Bottom of the lowest band, from local energies, in a hexagonal lattice with plane group p3m1

A particle in the infinite continuum has H = −∇² + V, where

V = 0.1 C₁ − 0.05 C₂
C₁ = sin x − sin y − sin(x − y)
C₂ = cos(3x − 2y) + cos(3x − y) + cos(2x − 3y) + cos(2x + y) + cos(x − 3y) + cos(x + 2y)

The coordinates are the phases bᵢ·r of the cell's reciprocal basis, so ∇² = ∂x² + ∂x∂y + ∂y², with energies in units of ħ²b₁²/2m. Reciprocal vectors G = (h, j) have integer entries, and |G|² = h² + hj + j². Bound the least energy E₀, which is measured from V's mean.

Bounds and percentage ranges are rounded outwards (lower limits down, upper ones up). Percentages come from the printed numbers.

Term by term V ≥ −(0.1×3 + 0.05×6) = −0.6, and subdividing the cell proves V ≥ v = −0.334. To improve on E₀ ≥ −0.334, write H = (∇ + ∇S)†·(∇ + ∇S) + ε, with S real and periodic. Here ε = V + ∇²S − |∇S|² is the local energy of exp(−S). The first term is nonnegative and annihilates exp(−S), so min ε ≤ E₀ ≤ max ε (Barta).

Build S from C₁ and C₂. Each symmetrized wave C below has −∇²C = tC, so its coefficient in ∇Cᵢ·∇Cⱼ is that in CᵢCⱼ times (tᵢ + tⱼ − t)/2.

wave | t | size at most
C₁ | 1 | 3
C₂ | 7 | 6
C₃ = cos x + cos y + cos(x − y) | 1 | 3
C₄ = cos(2x − y) + cos(x − 2y) + cos(x + y) | 3 | 3
C₅ = cos 2x + cos 2y + cos(2x − 2y) | 4 | 3
C₆ = sin 2x − sin 2y − sin(2x − 2y) | 4 | 3
C₇ = sin(3x − 2y) − sin(3x − y) + sin(2x − 3y) − sin(2x + y) − sin(x − 3y) + sin(x + 2y) | 7 | 6
C₈ = sin 3x − sin 3y − sin(3x − 3y) | 9 | 3
C₉ = cos(4x − 2y) + cos(2x − 4y) + cos(2x + 2y) | 12 | 3
C₁₀ = sin(4x − 3y) − sin(4x − y) + sin(3x − 4y) − sin(3x + y) − sin(x − 4y) + sin(x + 3y) | 13 | 6
C₁₁ = cos 4x + cos 4y + cos(4x − 4y) | 16 | 3
C₁₂ = cos(5x − 4y) + cos(5x − y) + cos(4x − 5y) + cos(4x + y) + cos(x − 5y) + cos(x + 4y) | 21 | 6
C₁₃ = cos 5x + cos 5y + cos(5x − 5y) | 25 | 3
C₁₄ = cos(6x − 3y) + cos(3x − 6y) + cos(3x + 3y) | 27 | 3
C₁₅ = cos(6x − 4y) + cos(6x − 2y) + cos(4x − 6y) + cos(4x + 2y) + cos(2x − 6y) + cos(2x + 4y) | 28 | 6

C₁² = 3/2 − C₃ + C₄ − (1/2) C₅, so |∇C₁|² = 3/2 − (1/2) C₃ − (1/2) C₄ + (1/2) C₅
C₁C₂ = C₆ + (1/2) C₇ − C₈ − (1/2) C₁₀, so ∇C₁·∇C₂ = 2 C₆ + (1/4) C₇ + (1/2) C₈ + (5/4) C₁₀
C₂² = 3 + C₃ + C₄ + C₂ + C₉ + C₁₁ + C₁₂ + C₁₃ + C₁₄ + (1/2) C₁₅, so |∇C₂|² = 21 + (13/2) C₃ + (11/2) C₄ + (7/2) C₂ + C₉ − C₁₁ − (7/2) C₁₂ − (11/2) C₁₃ − (13/2) C₁₄ − (7/2) C₁₅

For S = s₁C₁ + s₂C₂, ε has mean −1.5 s₁² − 21 s₂², and its terms include C₁ times 0.1 − s₁ and C₂ times −0.05 − 7 s₂ − 3.5 s₂².

The coefficients 0.1 and −1/140 would make ∇²S cancel V. Tuned for a term-by-term estimate, S = 0.1 C₁ − 0.0072 C₂ gives
ε = −0.01608864 + 0.00021856 C₂ + 0.00466304 C₃ + 0.00471488 C₄ − 0.005 C₅ + 0.00288 C₆ + 0.00036 C₇ + 0.00072 C₈ − 0.00005184 C₉ + 0.0018 C₁₀ + 0.00005184 C₁₁ + 0.00018144 C₁₂ + 0.00028512 C₁₃ + 0.00033696 C₁₄ + 0.00018144 C₁₅.
The waves add up to at most 0.07256 in size, so E₀ ≥ −0.0887.

Tuned for the true minimum, S = 0.1 C₁ − 0.007 C₂ gives
ε = −0.016029 − 0.0011715 C₂ + 0.0046815 C₃ + 0.0047305 C₄ − 0.005 C₅ + 0.0028 C₆ + 0.00035 C₇ + 0.0007 C₈ − 0.000049 C₉ + 0.00175 C₁₀ + 0.000049 C₁₁ + 0.0001715 C₁₂ + 0.0002695 C₁₃ + 0.0003185 C₁₄ + 0.0001715 C₁₅.
At (0, π), ε ≈ −0.0380, and subdivision proves −0.0398 ≤ ε ≤ 0.004 everywhere.

Since min ε is concave in S, it can be maximized numerically, and then proved by subdivision. The listed waves join S in order of their terms' sizes in the last ε above. The shortfall is measured from the upper end of −0.016052 ≤ E₀ ≤ −0.016051, which Ritz's method and a Schur complement give in 480 fully symmetric functions (the ground state is positive, so it has that symmetry).

waves in S | rounded coefficients of C₁, C₂ | E₀ ≥ | relative shortfall | time
C₁ and C₂ | 0.10, −0.006 | −0.0358 | 123% | 21 ms
+ C₄, C₅ | 0.098, −0.0071 | −0.0258 | 61% | 32 ms
+ C₃, C₆, C₁₀ | 0.100, −0.0071 | −0.0177 | 10% | 40 ms
+ C₇, C₈, C₉, C₁₁, C₁₂, C₁₃, C₁₄, C₁₅ | 0.100, −0.0072 | −0.01658 | 3.3% | 0.1 s
+ 15 more from the previous row's ε | 0.100, −0.0071 | −0.01645 | 2.5% | 0.6 s

Add one wave to C₁ and C₂ and optimize again, for six of the 13 others. C₃ with a rounded coefficient of 0.0078 gives E₀ ≥ −0.0318 (removing 20% of the shortfall), C₄ with 0.0026 gives −0.0314 (22%), C₅ with −0.0013 gives −0.0295 (32%), C₆ with 0.0020 gives −0.0339 (9.6%), C₇ with 0.00030 gives −0.0328 (15%) and C₁₀ with 0.00022 gives −0.0326 (16%).

Second-order perturbation theory gives −0.1²×(3/2)/1 − 0.05²×3/7 ≈ −0.0160714, which is provably too low, by 0.12% to 0.13% of |E₀|.